The 6hσ level of CH⁶⁺ at R = 6 bohr

An electron in ℝ³ has H = −½Δ − 6/r_A − 1/r_B in atomic units, with A and B fixed 6 apart. In ξ = (r_A+r_B)/6 and η = (r_B−r_A)/6, 6hσ has axial angular momentum m = 0, no node in ξ and 5 nodes in η. We enclose the 6hσ eigenvalue E.

Bounds are rounded outwards (lower ones down, upper ones up). Gaps and percentages come from the printed numbers, unless stated otherwise.

At R = 0 the level is the 6h state of charge 7, at −49/72. The levels 1sσ, 2pσ, … differ only in η nodes and never cross. At large R the first 5 go to A's n = 1 to 5, so 6hσ ends at −1/2 on B (in a tie B's state is lower, as it feels the larger neighbour), with n = 1 and parabolic numbers n₁ = 0, n₂ = 0.

With E = −(1/18)p², 2r_Ar_B(H−E) splits into
X = −∂(ξ²−1)∂ + p²(ξ²−1) − 42ξ on ξ > 1 and Y = −∂(1−η²)∂ + p²(1−η²) − 30η on |η| < 1.
Let α be X's lowest eigenvalue, and β Y's sixth. Both grow with p, and they cancel at the p of 6hσ. So any p and λ with α ≥ λ ≥ −β prove E ≥ −(1/18)p², and the reverse inequalities prove the reverse.

For a lower bound take p = 3.88 and λ = −41, and put ν = 42/2p = 525/97 and x = 7.76(ξ−1). Expand in Laguerre functions, f = e^(−x/2) Σ cₖLₖ(x). X is the diagonal 15.52(k+1/2) − ν(ν−1) − 42, plus D†D with D = x d/dx + x/2 − 428/97. D†D is a sum of squares that link neighbouring k. Dropping the squares that reach k ≥ 3 can only lower X + 41. It leaves a diagonal tail ≥ 29.4 and this form, exact in the proof and rounded here:
−17.12c₀² − 1.601c₁² + 13.92c₂² + (4.412c₀ + c₁)² + (3.412c₁ + 2c₂)².
Gaussian elimination, here and below on the exact form, gives the pivots 2.35 (c₀), 2.75 (c₁), 0.980 (c₂). Each negative one counts an eigenvalue under λ, and with no negative pivot, α ≥ −41.

On series Σ (2l+1)uₗPₗ(η) of Legendre polynomials, Y − 41 has the form Σ [(2l+1)(l²+l−71)uₗ² + 30(l+1)(uₗ−uₗ₊₁)² + 15.0544(l+1)(l+2)(uₗ−uₗ₊₂)²/(2l+3)]. Dropping the squares that reach l ≥ 11 leaves a tail ≥ 61 and this symmetric 11×11 band matrix:
l | diagonal | to l+1 | to l+2 | pivot
0 | −30.96 | −30 | −10.04 | −31.0
1 | −98.93 | −60 | −18.07 | −69.9
2 | −139.2 | −90 | −25.81 | −99.7
3 | −151.5 | −120 | −33.45 | −87.4
4 | −122.1 | −150 | −41.06 | −0.814
5 | −38.91 | −180 | −48.64 | 15304
6 | 110.3 | −210 | −56.20 | 237
7 | 337.4 | −240 | −63.76 | 181
8 | 654.5 | −270 | −71.31 | 190
9 | 994.8 | −300 | – | 248
10 | 1190 | – | – | 385
With 5 negative pivots, β ≥ 41 and E ≥ −(1/18)(3.88)² ≥ −0.837.

For an upper bound keep every square, but set the coefficients with k ≥ 3 or l ≥ 11 to zero, which can only raise α and β. At p = 3.85, λ = −41 and ν = 60/11, X + 41 gives
−17.60c₀² − 2.198c₁² + 13.20c₂² + (4.455c₀ + c₁)² + (3.455c₁ + 2c₂)² + (2.455c₂)²,
which is about −1.1 at (c₀, c₁, c₂) = (6, −3, 1), so α < −41. Y − 41 gives Σ [(2l+1)(l²+l−71)uₗ² + 30(l+1)(uₗ−uₗ₊₁)² + 14.8225(l+1)(l+2)(uₗ−uₗ₊₂)²/(2l+3)]:
l | diagonal | to l+1 | to l+2 | pivot
0 | −31.12 | −30 | −9.882 | −31.1
1 | −99.21 | −60 | −17.79 | −70.3
2 | −139.7 | −90 | −25.41 | −100
3 | −152.3 | −120 | −32.94 | −88.3
4 | −123.2 | −150 | −40.43 | −2.51
5 | −40.17 | −180 | −47.89 | 5011
6 | 108.8 | −210 | −55.34 | 229
7 | 335.7 | −240 | −62.78 | 170
8 | 652.5 | −270 | −70.21 | 154
9 | 1071 | −300 | – | 132
10 | 1604 | – | – | −112
With 6 negative pivots, β < 41 and E < −0.823.

Keeping N Laguerre and L Legendre terms, and tuning p, gives these bounds on E. The spreads are the distances between the two bounds on α, and on β, at the true p.
N | L | α spread | β spread | lower | upper | gap/(−E) | time
0 | 0 | – | – | −24.6 | none | – | 5 ms
2 | 7 | 5 | 13 | −1.39 | −0.65 | 90% | 8 ms
3 | 9 | 0.1 | 2 | −0.895 | −0.810 | 10% | 10 ms
3 | 11 | 0.1 | 0.06 | −0.8332 | −0.8249 | 1.0% | 10 ms
4 | 13 | 0.001 | 0.0004 | −0.826340 | −0.826262 | 0.0094% | 10 ms
5 | 15 | 1×10⁻⁶ | 8×10⁻⁷ | −0.826279333 | −0.826279245 | 1.1×10⁻⁵% | 9 ms
6 | 17 | 1×10⁻⁹ | 8×10⁻¹⁰ | −0.826279262935 | −0.826279262845 | 1.1×10⁻⁸% | 10 ms
The first row, with no squares, solves 2p + 21/p − 441/p² = 42. With long cuts but one whole group of squares omitted, the bound is −2.99 without 30(1−η) (262% too low), −1.65 without p²(1−η²) (100% too low) and −1.36 without D†D (65% too low).

Uncertified, the eigenfunctions of X and Y for 6hσ have ⟨ξ⟩ = 1.333, ⟨ξ²⟩ = 1.857, ⟨η⟩ = −0.241 and ⟨η²⟩ = 0.517. So ⟨1/r_A⟩ = (1/3)(1.333 − 0.241)/(1.857 − 0.517) = 0.272, ⟨1/r_B⟩ = (1/3)(1.333 + 0.241)/(1.857 − 0.517) = 0.392. Their unrounded values give ⟨−½Δ⟩ = 1.19 and, by the virial theorem, dE/dR = −0.061.

Going through the components of 6h up to m = 4, cuts that reach a gap of 0.01% before rounding give:
level | ξ, η nodes | p | N | L | E
6hσ | 0, 5 | 3.9 | 4 | 13 | [−0.82634, −0.82626]
6hπ | 0, 4 | 3.7 | 4 | 12 | [−0.74540, −0.74534]
6hδ | 0, 3 | 3.5 | 4 | 11 | [−0.69264, −0.69262]
6hφ | 0, 2 | 3.4 | 4 | 9 | [−0.65946, −0.65941]
6hγ | 0, 1 | 3.4 | 4 | 8 | [−0.63739, −0.63736]
This proves 6hσ < 6hπ < 6hδ < 6hφ < 6hγ.